A renormalized lower bound for the spin-1 Ising chain with a field along z and a field along x

Each site n ∈ ℤ has a spin Sₙ of length 1 (ħ = 1), and

H = Σₙ [SˣₙSˣₙ₊₁ − 2 Sᶻₙ − 0.5 Sˣₙ].

Bound the ground-state energy per site, e, by consistent marginals that a matrix-product tensor compresses.

Bounds are rounded outwards (lower ones down, upper ones up). Gaps come from the printed numbers.

Take the matrix-product state with A(+) = [[25, −1], [1, −7]], A(0) = [[2, 9], [−9, 0]] and A(−) = [[1, 1], [−1, −3]]. On the entries 11, 12, 22 of a symmetric M, its transfer map M → ΣAMAᵀ is [[630, −12, 83], [6, −261, 4], [83, −8, 58]], with leading eigenvalue 641.71. Contracting with the left and right fixed points [[0.876, −0.006], [−0.006, 0.124]] and [[0.876, 0.006], [0.006, 0.124]] (shown rounded) gives ⟨SˣₙSˣₙ₊₁⟩ = −0.1314, ⟨Sᶻₙ⟩ = 0.9533 and ⟨Sˣₙ⟩ = 0.1201, so e ≤ −2.0980. Bond dimension χ = 16 gives e ≤ −2.099099. The best product state found has −2.031189, which puts the correlation energy at about 0.067910. Gaps to −2.099099, in brackets below, are fractions of that.

Minimizing the energy over density matrices of a window whose left and right marginals agree gives e ≥ −2.161 on 2 sites (91%), −2.116 on 3 (25%), −2.1048 on 4 (8.4%) and −2.1013 on 5 (3.2%), the last in 9 s.

Beyond four sites, keep only ω = (1⊗W⊗1)ρ(1⊗W⊗1)ᵀ, of side 9χ², where W sends the inner spins to the product of their matrices: ++ → [[624, −18], [18, 48]], +0 → [[59, 225], [65, 9]], +− → [[26, 28], [8, 22]], 0+ → [[59, −65], [−225, 9]], 00 → [[−77, 18], [−18, −81]], 0− → [[−7, −25], [−9, −9]], −+ → [[26, −8], [−28, 22]], −0 → [[−7, 9], [25, −9]], −− → [[0, −2], [2, 8]], and so on. If R and L multiply in one more spin's matrix on the right and on the left, the next length's ω′ ⪰ 0 has tr_right ω′ = (1⊗R)ω(1⊗R)ᵀ and tr_left ω′ = (L⊗1)ω(L⊗1)ᵀ. The true state meets all these conditions whatever the tensor, so each entry below is a lower bound on e. A column ends when it stalls, closes the gap or grows costly.

sites | side of ρ | the tensor above | a χ = 3 tensor with energy −2.099068
6 | 729 | −2.09998 (1.3%), 0.3 s | −2.09998 (1.3%), 2 s
8 | 6561 | −2.09928 (0.27%), 0.4 s | −2.09927 (0.25%), 4 s
12 | 3¹² | −2.099129 (0.044%), 0.8 s | −2.099126 (0.040%), 9 s
16 | 3¹⁶ | −2.099125 (0.038%), 1 s | −2.099121 (0.032%), 23 s
24 | 3²⁴ | −2.099125 (0.038%), 2 s | −2.099121 (0.032%), 33 s

Compression leaves a gap of 0.000022 at best in this table, 100 times smaller than the 0.002201 of five full sites. A random χ = 2 tensor gives −2.1010 (2.8%) on 12 sites. Altogether −2.099121 ≤ e ≤ −2.099099. The lower bound comes from the table's entry for 24 sites and χ = 3, and the upper from the state with χ = 16, by separate certificates that are not printed.

uncertified mean | optimum on 24 sites, χ = 3 | a trial state of large χ
SˣₙSˣₙ₊₁ | −0.1423 | −0.1422
Sᶻₙ | 0.9505 | 0.9505
Sˣₙ | 0.1116 | 0.1117